An expectation value from energy bounds for a quartic potential on the line

(a) A particle on the line has H = −d²/dx² + V with V = x⁴ − |x|³/4 + |x| (ħ²/2m = 1). E₀ is its lowest energy. Enclose ⟨x²⟩₀, the average in the eigenstate of energy E₀.
(b) E₀ is its lowest energy among odd states. Enclose ⟨|x|⟩₀, the average in the eigenstate of energy E₀. The rest is as in (a).

Bounds are rounded outwards (lower ones down, upper ones up). Gaps and percentages come from the rounded numbers as printed.

(a) The ground state has no node, so work among even states. By symmetry all formulas are written for x > 0.

If H + λO ≥ e, then E₀ + λ⟨O⟩₀ ≥ e. With an upper bound on E₀, each sign of λ bounds ⟨O⟩₀ from one side. Here O = x². The state ψ = e^(−a²x²/2) has ⟨xⁿ⁺²⟩/⟨xⁿ⟩ = (n + 1)/(2a²) and ⟨x⟩ = 1/(√π·a), and kinetic energy a²/2. So ⟨H⟩ = a²/2 + 3/(4a⁴) − 1/(4√π·a³) + 1/(√π·a), which has a minimum near a = 1.23, and a = 5/4 gives E₀ ≤ 25/32 + 192/625 − 16/(125√π) + 4/(5√π) < 1.4676. That decimal is used below.

For real W(x), integrating ‖ψ′ + Wψ‖² by parts gives H = A†A + U, with A = d/dx + W and U = V + W′ − W² (W(0) = 0 leaves no boundary term). As A†A ≥ 0, H ≥ inf U, and a number lies under U if the difference can be written with no negative term.

With λ = 3, V becomes x⁴ − x³/4 + 3x² + x. For W = 43x/20,
  W′ = 43/20 and W² = 1849x²/400
  U = x⁴ − x³/4 − 649x²/400 + x + 43/20
  U − 43/20 = x⁴ − x³/4 − 649x²/400 + x = x²(x − 1)² + (7/4)x(x − 3/4)² + x²/400 + x/64 ≥ 0
so H + 3O ≥ 43/20 = 2.15. Hence ⟨O⟩₀ ≥ (43/20 − 1.4676)/3 = 853/3750 > 0.227.

With λ = −1, V becomes x⁴ − x³/4 − x² + x. For W = 4x/5,
  W′ = 4/5 and W² = 16x²/25
  U = x⁴ − x³/4 − 41x²/25 + x + 4/5
  U − 4/5 = x⁴ − x³/4 − 41x²/25 + x = x²(x − 1)² + (7/4)x(x − 132/175)² + 19x/4375 ≥ 0
so H − O ≥ 4/5 = 0.8. Hence ⟨O⟩₀ ≤ (4/5 − 1.4676)/(−1) = 1669/2500 < 0.668.

So 0.227 ≤ ⟨x²⟩₀ ≤ 0.668, a gap of 98% of the observable's standard deviation (0.450). Numerically (uncertified) ⟨x²⟩₀ ≈ 0.3359. On the same scale the lower bound misses it by 24%, and the upper by 74%.

(b) Writing ψ = xf(|x|) makes f a radial function in 3 dimensions, with ∇²f = f″ + 2f′/x and weight x². Below, x stands for |x|.

Here O = x. The state f = e^(−a²x²/2) has ⟨xⁿ⁺²⟩/⟨xⁿ⟩ = (n + 3)/(2a²) and ⟨x⟩ = 2/(√π·a), and kinetic energy 3a²/2. So ⟨H⟩ = 3a²/2 + 15/(4a⁴) − 1/(√π·a³) + 2/(√π·a), which has a minimum near a = 1.31, and a = 4/3 gives E₀ ≤ 8/3 + 1215/1024 − 27/(64√π) + 3/(2√π) < 4.462. That decimal is used below.

For real W(x), integrating ‖f′ + Wf‖² by parts gives H = A†A + U, with A = d/dx + W and U = V + div W − W², where div W = W′ + 2W/x (it is enough to treat f that vanish near x = 0).

With λ = 2, V becomes x⁴ − x³/4 + 3x. For W = 2x²/5 + 31x/25 + 11/50,
  div W = 8x/5 + 93/25 + 11/(25x) and W² = 4x⁴/25 + 124x³/125 + 1071x²/625 + 341x/625 + 121/2500
  U = 21x⁴/25 − 621x³/500 − 1071x²/625 + 2534x/625 + 9179/2500 + 11/(25x)
  x(U − 241/40) = 21x⁵/25 − 621x⁴/500 − 1071x³/625 + 2534x²/625 − 11767x/5000 + 11/25 = (x − 7/6)²[(x − 2/5)²(21x/25 + 39/100) + (x − 251/500)² + 3179/562500] + 91x/54000 + 2831/648000 ≥ 0
so H + 2O ≥ 241/40 = 6.025. Hence ⟨O⟩₀ ≥ (241/40 − 4.462)/2 = 1563/2000 > 0.781.

With λ = −2, V becomes x⁴ − x³/4 − x. For W = 19x²/25 + 2x/5 + 3/20,
  div W = 76x/25 + 6/5 + 3/(10x) and W² = 361x⁴/625 + 76x³/125 + 97x²/250 + 3x/25 + 9/400
  U = 264x⁴/625 − 429x³/500 − 97x²/250 + 48x/25 + 471/400 + 3/(10x)
  x(U − 51/20) = 264x⁵/625 − 429x⁴/500 − 97x³/250 + 48x²/25 − 549x/400 + 3/10 = (x − 5/4)²[(x − 1/2)²(264x/625 + 599/1250) + (169/1250)(x − 19/26)²] + 3x⁴/500 + 2x³/625 ≥ 0
so H − 2O ≥ 51/20 = 2.55. Hence ⟨O⟩₀ ≤ (51/20 − 4.462)/(−2) = 239/250 = 0.956.

So 0.781 ≤ ⟨|x|⟩₀ ≤ 0.956, a gap of 50% of the observable's standard deviation (0.351). Numerically (uncertified) ⟨|x|⟩₀ ≈ 0.8758. On the same scale the lower bound misses it by 27%, and the upper by 23%.